A lower bound from overlapping impurity models for a 12-site piece of the triangular lattice in the Hubbard model

The sites, with one orbital each, lie on a triangular grid:

 1
   2   3
 4       5   6
   7   8       9
    10      11  12

The 14 nearest-neighbour bonds are 1–2–3, 5–6, 7–8, 11–12, 2–4, 3–5, 4–7, 5–8, 6–9, 7–10, 8–10, 9–11 and 9–12. The Hamiltonian is H = −t Σ hᵢⱼ + U Σ nᵢ↑nᵢ↓, where hᵢⱼ = Σσ (c†ᵢσ cⱼσ + h.c.) hops along a bond. Here t = 1 and U = 3, so energies are in units of t.

We bound E₀, the lowest energy of this finite lattice model with 13 electrons, by writing H as small impurity models plus free electrons.

Bounds are rounded outwards (lower ones down, upper ones up). Gaps and their percentages come from the printed numbers.

The one-electron levels are −2.510, −2.184, −1.655, −1.326, −0.267, −0.088, 0.595, 1, 1.201, 1.293, 1.725 and 2.215, so 13 free electrons leave an open shell, with one in the orbital at 0.595. The best determinant found gives −5.158 and a Lanczos vector of spin 1/2 over 731,808 determinants gives E₀ ≤ −6.482. The difference, 1.324, serves as the correlation energy.

Let P be the spin-summed density matrix of free electrons at a temperature τ. For τ = 0.7, the best of seven tried for single sites, the chemical potential is 0.35 and the occupations, each rounded from its full value, are 1.97, 1.95, 1.89, 1.83, 1.41, 1.30, 0.83, 0.57, 0.46, 0.41, 0.25 and 0.13. In P, site i is tied to just one other orbital, its bath fᵢ ∝ Σ Pᵢⱼcⱼ over j ≠ i. Since 3n↑n↓ = 1.5(n − 1)² + 1.5(n − 1), we take from H, for each site, the two-orbital piece 1.5(nᵢ − 1)² − vΣσ(c†ᵢσfᵢσ + h.c.) + a(nᵢ − 1) + b(Σσ f†ᵢσfᵢσ − 1), with fᵢ normalized. What remains has no interaction, and the lowest energies of all the parts add up to a lower bound, although the fᵢ overlap. A piece's lowest energy is taken over all electron numbers. Below, fᵢ is row i of 100P, rounded and without its smallest entries, for the first of the equivalent sites; v, a and b are tuned; and the slack is the piece's mean in the symmetry-averaged trial state less its bound.

sites | fᵢ ∝ | v | a | b | energy ≥ | slack
1 | 49c₂ − 5c₃ − 5c₄ − 5c₇ − 4c₅ + 2c₈ + 2c₁₀ | 0.37 | −0.93 | −0.2 | −0.3505 | 0.090
2 | 49c₁ + 45c₃ + 44c₄ − 7c₈ − 4c₆ − 2c₅ − 2c₁₀ | 0.82 | −0.7 | −0.43 | −1.0618 | 0.103
3 | 45c₂ + 45c₅ − 7c₇ − 5c₁ − 5c₆ − 4c₉ − 3c₄ − 2c₁₀ | 0.48 | −0.87 | −0.29 | −0.5024 | 0.153
4 | 47c₇ + 44c₂ − 8c₁₀ − 7c₅ − 7c₈ − 5c₁ − 3c₃ + 2c₆ | 0.47 | −0.75 | −0.22 | −0.4806 | 0.112
5 | 45c₃ + 45c₆ + 42c₈ − 7c₄ − 6c₁₀ − 5c₇ − 4c₁ − 3c₁₁ − 3c₁₂ − 2c₂ − 2c₉ | 0.57 | −0.77 | −0.39 | −0.6302 | 0.119
6 | 46c₉ + 45c₅ − 8c₁₁ − 8c₁₂ − 5c₃ − 4c₂ − 4c₁₀ − 3c₇ − 3c₈ + 2c₄ | 0.56 | −0.7 | −0.13 | −0.6333 | 0.103
7 | 47c₄ + 43c₁₀ + 39c₈ − 7c₃ − 5c₁ − 5c₅ − 3c₆ | 0.74 | −0.67 | −0.58 | −0.9102 | 0.073
8 | 43c₁₀ + 42c₅ + 39c₇ − 7c₂ − 7c₄ − 4c₉ − 3c₆ + 2c₁ | 0.66 | −0.69 | −0.5 | −0.7749 | 0.110
9 | 46c₆ + 42c₁₁ + 42c₁₂ − 4c₃ − 4c₈ − 2c₅ | 0.73 | −0.65 | −0.58 | −0.8920 | 0.083
10 | 43c₇ + 43c₈ − 8c₄ − 6c₅ − 4c₆ + 2c₁ − 2c₂ − 2c₃ | 0.49 | −0.73 | −0.31 | −0.5019 | 0.110
11, 12 | 47c₁₂ + 42c₉ − 8c₆ − 3c₅ | 0.53 | −0.61 | −0.36 | −0.5550 | 0.119

The 12 pieces add up to at least −7.8478. H's one-body matrix less theirs has eigenvalues e = 0.340, 0.804, 0.931, 1.013, 1.017, 1.021, 1.023, 1.029, 1.147, 1.212, 1.488 and 2.003, and the remainder is Σ e(n − 1) over those orbitals, plus (U/2)(13 − 12) = 1.5. With 13 electrons Σ e(n − 1) is at least −1.753, so E₀ ≥ 1.5 − 1.753 − 7.8478 = −8.1008. The 12 pieces' slacks add up to 1.294, which is 80% of the 1.6188 between this and the upper bound.

With P unrounded, τ sets how far the baths reach. A piece can also be a bond with its baths (orthogonalized to it and each other), any one-body terms and tuned shares of U. Each bound is found and verified in about 0.2 s for sites and 1.4 s for bonds, and gaps are shares of the correlation energy.

τ | neighbours' share of Σ Pᵢⱼ², i ≠ j | E₀ ≥ from 12 sites | gap | E₀ ≥ from 14 bonds | gap
0.1 | 86% | −8.439 | 148% | −7.356 | 66%
0.2 | 87% | −8.321 | 139% | −7.333 | 64%
0.3 | 90% | −8.193 | 129% | −7.282 | 60%
0.5 | 95% | −8.101 | 122% | −7.189 | 53%
0.7 | 97% | −8.082 | 121% | −7.141 | 50%
1 | 99% | −8.103 | 122% | −7.146 | 50%
2 | 99.8% | −8.207 | 130% | −7.249 | 58%

Without baths, the bounds and gaps are −12.231 (434%) for sites, −10.551 (307%) for bonds, −8.238 (133%) for triples and −7.325 (64%) for connected sets of four. At best, −7.141 ≤ E₀ ≤ −6.482. At other U, the best of those temperatures give:

U | best determinant | E₀ ≤ | τ | E₀ ≥ from sites | gap | τ | E₀ ≥ from bonds | gap
0.5 | −13.6549 | −13.6964 | 0.2 | −13.9451 | 599% | 0.1 | −13.7641 | 163%
1 | −11.862 | −12.033 | 0.3 | −12.531 | 291% | 0.1 | −12.214 | 106%
2 | −8.327 | −9.038 | 0.5 | −10.115 | 151% | 0.5 | −9.471 | 61%
4 | −2.784 | −4.305 | 0.7 | −6.335 | 133% | 1 | −5.180 | 58%
8 | 3.515 | 2.213 | 1 | −0.783 | 230% | 2 | 0.740 | 113%